Casimir bounds for V₁₂ as a polyhedron of 2 triangles, 6 quadrilaterals and 2 pentagons

Sites 1, 5, 6, 12 are V³⁺ (s = 1); sites 2, 3, 4, 7…11 are V⁴⁺ (s = 1/2). H = Σ J Sᵢ·Sⱼ over 20 bonds (model values, cm⁻¹):
J = 120 on 2–3, 3–4, 7–10, 9–10
J = 40 on 1–2, 4–5, 6–7, 9–12
J = 20 on 1–11, 1–12, 2–8, 3–11, 4–8, 5–6, 5–11, 6–11, 7–8, 8–9, 10–11, 11–12
Bound E₀, the lowest of its 20,736 energies, by splitting H into solvable pieces.

Bounds are rounded outwards (lower ones down, upper ones up). Gaps, the slack and its shares come from the printed numbers.

If H is a sum of pieces, E₀ is at least the sum of their lowest eigenvalues. S(A) sums the spins on the sites A, so S(A)² = Σ s(s+1) + 2Σ Sᵢ·Sⱼ. Two such spins of sizes a and b, coupled to c (written a ⊗ b → c), have S(A)·S(B) = [c(c+1) − a(a+1) − b(b+1)]/2. Images are under the 4 symmetries generated by (1 5)(2 4)(6 12)(7 9) and (1 6)(2 7)(3 10)(4 9)(5 12).

Minimizing each bond, E₀ ≥ −4×40×(1/2)×(1 + 1) − 4×20×(1/2)×(1 + 1) − 2×20×1×(1 + 1) − 4×120×(1/2)×(1/2 + 1) − 6×20×(1/2)×(1/2 + 1) = −770. That would need S₁₁·S(1,3,5,6,10,12) = −4×1 − 2×0.75 = −5.5, below its minimum −3.

A star is a site with some of its neighbours. A linear program shares the couplings among stars:
  10 S₁₁·S(1,5,6,12) ≥ −10×(1/2)×(4 + 1) = −25
  10 S₁·S(2,11,12) ≥ −10×1×(2 + 1) = −30; likewise S₅·S(4,6,11), S₆·S(5,7,11) and S₁₂·S(1,9,11)
  20 S₂·S(1,3,8) ≥ −20×(1/2)×(2 + 1) = −30; likewise S₄·S(3,5,8), S₇·S(6,8,10) and S₉·S(8,10,12)
  20 S₃·S(2,4,11) ≥ −20×(1/2)×(3/2 + 1) = −25; likewise S₁₀·S(7,9,11)
  10 S₂·S(1,3) ≥ −10×(1/2)×(3/2 + 1) = −12.5; likewise S₄·S(3,5), S₇·S(6,10) and S₉·S(10,12)
  70 S₃·S(2,4) ≥ −70×(1/2)×(1 + 1) = −70; likewise S₁₀·S(7,9)
Pairs in several pieces get their full J: 20 + 2×10 = 40 on 1–2; 2×10 = 20 on 1–11, 1–12; 70 + 2×20 + 10 = 120 on 2–3 (and pairs equivalent by symmetry). So E₀ ≥ −25 − 4×30 − 4×30 − 2×25 − 4×12.5 − 2×70 = −505. No weights do better: ⟨Sᵢ·Sⱼ⟩ = −0.75 on 1–2, 4–5, 6–7, 9–12; −0.625 on 1–11, 5–11, 6–11, 11–12; −1.625 on 1–12, 5–6; −0.5 on 2–3, 3–4, 7–10, 9–10; −0.25 on 2–8, 3–11, 4–8, 7–8, 8–9, 10–11 obeys all such inequalities at this energy. But it makes S(1,11,12)² = 4.75 + 2×(−2×0.625 − 1.625) = −1, below its minimum 0.75.

Adding triangles:
  20 S₂·S(1,3,8) ≥ −20×(1/2)×(2 + 1) = −30; likewise S₄·S(3,5,8), S₇·S(6,8,10) and S₉·S(8,10,12)
  20 S₃·S(2,4,11) ≥ −20×(1/2)×(3/2 + 1) = −25; likewise S₁₀·S(7,9,11)
  10 S(1,11,12)² ≥ 10×(1/2)×(3/2) = 7.5; likewise S(5,6,11)²
  20 S₂·S(1,3) ≥ −20×(1/2)×(3/2 + 1) = −25; likewise S₄·S(3,5), S₇·S(6,10) and S₉·S(10,12)
  60 S₃·S(2,4) ≥ −60×(1/2)×(1 + 1) = −60; likewise S₁₀·S(7,9)
Pairs in several pieces get their full J: 2×20 = 40 on 1–2; 60 + 3×20 = 120 on 2–3 (and pairs equivalent by symmetry). Subtract the squares' s(s+1) terms, 20×0.75 + 40×2 = 95. So E₀ ≥ −4×30 − 2×25 + 2×7.5 − 4×25 − 2×60 − 95 = −470. Bicliques such as S(1,3)·S(2,11) gain nothing.

Any state's mean energy bounds E₀ from above. A collinear state with 2, 4, 6, 10, 12 down frustrates 1–11, 3–11, 5–11, 7–8, 8–9 and gives −4×30 − 6×20 − 2×10 − 3×5 + 3×5 + 2×10 = −240. In a coupled state Sᵢ acts as gᵢS(A) (projection theorem), with g = 1 at first. Joining A to B adds the energy K times the product S(A)·S(B), where K = Σ J gᵢgⱼ over the bonds between them:
  Align S(1,5) to 2: g = 1/2.
  Align S(2,4) to 1: g = 1/2.
  Align S(6,12) to 2: g = 1/2.
  Align S(7,9) to 1: g = 1/2.
  S(7,9) with S₁₀, 1 ⊗ 1/2 → 1/2: product (0.75 − 2 − 0.75)/2 = −1, K = 2×120×(1/2) = 120, energy −120; g scales by (2 − 1)/0.75 = 4/3 and −1/3.
  S(6,12) with S(7,9,10), 2 ⊗ 1/2 → 3/2: product (3.75 − 6 − 0.75)/2 = −1.5, K = 2×40×(1/2)×(2/3) = 80/3, energy −40; g scales by (6 − 1.5)/3.75 = 6/5 and −1/5.
  S(2,4) with S₃, 1 ⊗ 1/2 → 1/2: product (0.75 − 2 − 0.75)/2 = −1, K = 2×120×(1/2) = 120, energy −120; g scales by (2 − 1)/0.75 = 4/3 and −1/3.
  S(1,5) with S(2,3,4), 2 ⊗ 1/2 → 3/2: product (3.75 − 6 − 0.75)/2 = −1.5, K = 2×40×(1/2)×(2/3) = 80/3, energy −40; g scales by (6 − 1.5)/3.75 = 6/5 and −1/5.
  S(1…5) with S(6,7,9,10,12), 3/2 ⊗ 3/2 → 1: product (2 − 3.75 − 3.75)/2 = −2.75, K = 2×20×(3/5)×(3/5) = 14.4, energy −39.6; g scales by 1/2 and 1/2.
  S(1…7,9,10,12) with S₁₁, 1 ⊗ 1/2 → 1/2: product (0.75 − 2 − 0.75)/2 = −1, K = 4×20×(3/10) + 2×20×(1/30) = 76/3, energy −76/3; g scales by (2 − 1)/0.75 = 4/3 and −1/3.
  S(1…7,9,10,11,12) with S₈, 1/2 ⊗ 1/2 → 1: product (2 − 0.75 − 0.75)/2 = 0.25, K = 4×20×(−4/45) = −64/9, energy −16/9.
So E₀ ≤ −2×120 − 2×40 − 39.6 − 76/3 − 16/9 = −17402/45, with S = 1.

method | certified E₀ | relative gap to −413.74
20 bonds | ≥ −770.00 | 86%
+ 108 stars | ≥ −505.00 | 22%
+ 2 triangles | ≥ −470.00 | 14%
+ 6 bicliques | ≥ −470.00 | 14%
+ mixtures of S(A)², S(B)², S(A)·S(B) on pairs, ≤ 6 connected sites, stars or bicliques (0.4 s) | ≥ −464.12 | 12%
SDP, ⟨O†O⟩ ≥ 0 for O linear in the spins (22 moments, <0.1 s) | ≥ −702.84 | 70%
SDP, O quadratic (480 moments, 0.6 s) | ≥ −423.81 | 2.4%
collinear | ≤ −240.00 | 42%
coupled | ≤ −386.71 | 6.5%
diagonalization (blocks ≤ 1006, 1 s) | −413.75 to −413.74 | 0

Uncertified ⟨Sᵢ·Sⱼ⟩, averaged over images, in the ground state (coupled state in brackets): −0.631 (−0.500) on 1–2, −0.303 (−0.300) on 1–11, −1.143 (−0.990) on 1–12, −0.468 (−0.500) on 2–3, −0.156 (−0.022) on 2–8, −0.141 (−0.033) on 3–11. The last split's slack, −413.74 + 470 = 56.26, divides among its pieces by how far their means in that state (from unrounded correlations) exceed their minima:
piece | mean | minimum | share with images
20 S₂·S(1,3,8) | −25.1 | −30 | 35%
20 S₂·S(1,3) | −22.0 | −25 | 21%
10 S(1,11,12)² | 12.5 | 7.5 | 18%
60 S₃·S(2,4) | −56.2 | −60 | 14%
20 S₃·S(2,4,11) | −21.6 | −25 | 12%

Diagonalization finds S = 1 for the ground state. It puts other total spins, led by 0, above −411.06, so at least 2.68 cm⁻¹ higher.